The saturation field of a spin-½ Heisenberg strip with one site, two triangles and one square per cell

Each site n ∈ ℤ has a spin Sₙ of length ½ (ħ = 1), and

H = H₀ − h Sᶻ_total, with H₀ = Σₙ [Sₙ·Sₙ₊₁ + Sₙ·Sₙ₊₃ + 0.75 Sₙ·Sₙ₊₄].

Bracket h_sat, the least h at which the polarized state is a ground state.

Upper bounds are rounded up.

The polarized state has ⟨H₀⟩ = 2 × 1/4 + 0.75 × 1/4 = 0.6875 per site. A magnon (one spin lowered by a step) of momentum k costs h + T(k), with T(k) = −2.75 + cos k + cos 3k + 0.75 cos 4k.

With u = cos k, h + T = h + 6u⁴ + 4u³ − 6u² − 2u − 2. This is h at k = 0 and h − 4 at k = π. Over all k, the largest root in h occurs at k ≈ 0.888π. Below it a magnon lowers the energy, so h_sat ≥ h₁ ≈ 4.059487.

For each spin let ν = ½ − Sᶻ and β = S⁺. Then, summing the quadratic form over sites, H = const + β†(h + T)β + V, with

V = Σₙ [νₙνₙ₊₁ + νₙνₙ₊₃ + 0.75 νₙνₙ₊₄].

Every part is nonnegative at h₁, so h_sat = h₁ exactly.

For comparison, H is the sum of the translates of

K = (1/4) (S₁·S₂ + S₂·S₃ + S₃·S₄ + S₄·S₅) + (1/2) (S₁·S₄ + S₂·S₅) + (3/4) S₁·S₅ − h[(1/5) (Sᶻ₁ + Sᶻ₂ + Sᶻ₃ + Sᶻ₄ + Sᶻ₅)],

whose polarized state lies below all its states with 1, 2, 3 and 4 magnons beyond h ≈ 5.7454, 3.788, 2.526 and 1.436 respectively (no larger number needs more than the highest of these), so h_sat ≤ 5.746. Adding to K the best terms that cancel between translates gives 4.05949.

With coupling g on Sₙ·Sₙ₊₄, the cluster S₁…S₇ confirms each h₁ as h_sat to 0.00001:

g | h₁ | reached at
−0.75 | 4 | k = π
0.375 | 4 | k = π
1.125 | 4.5612 | k ≈ 0.821π
1.5 | 5.2137 | k ≈ 0.798π
2.25 | 6.6308 | k ≈ 0.779π
3 | 8.0941 | k ≈ 0.771π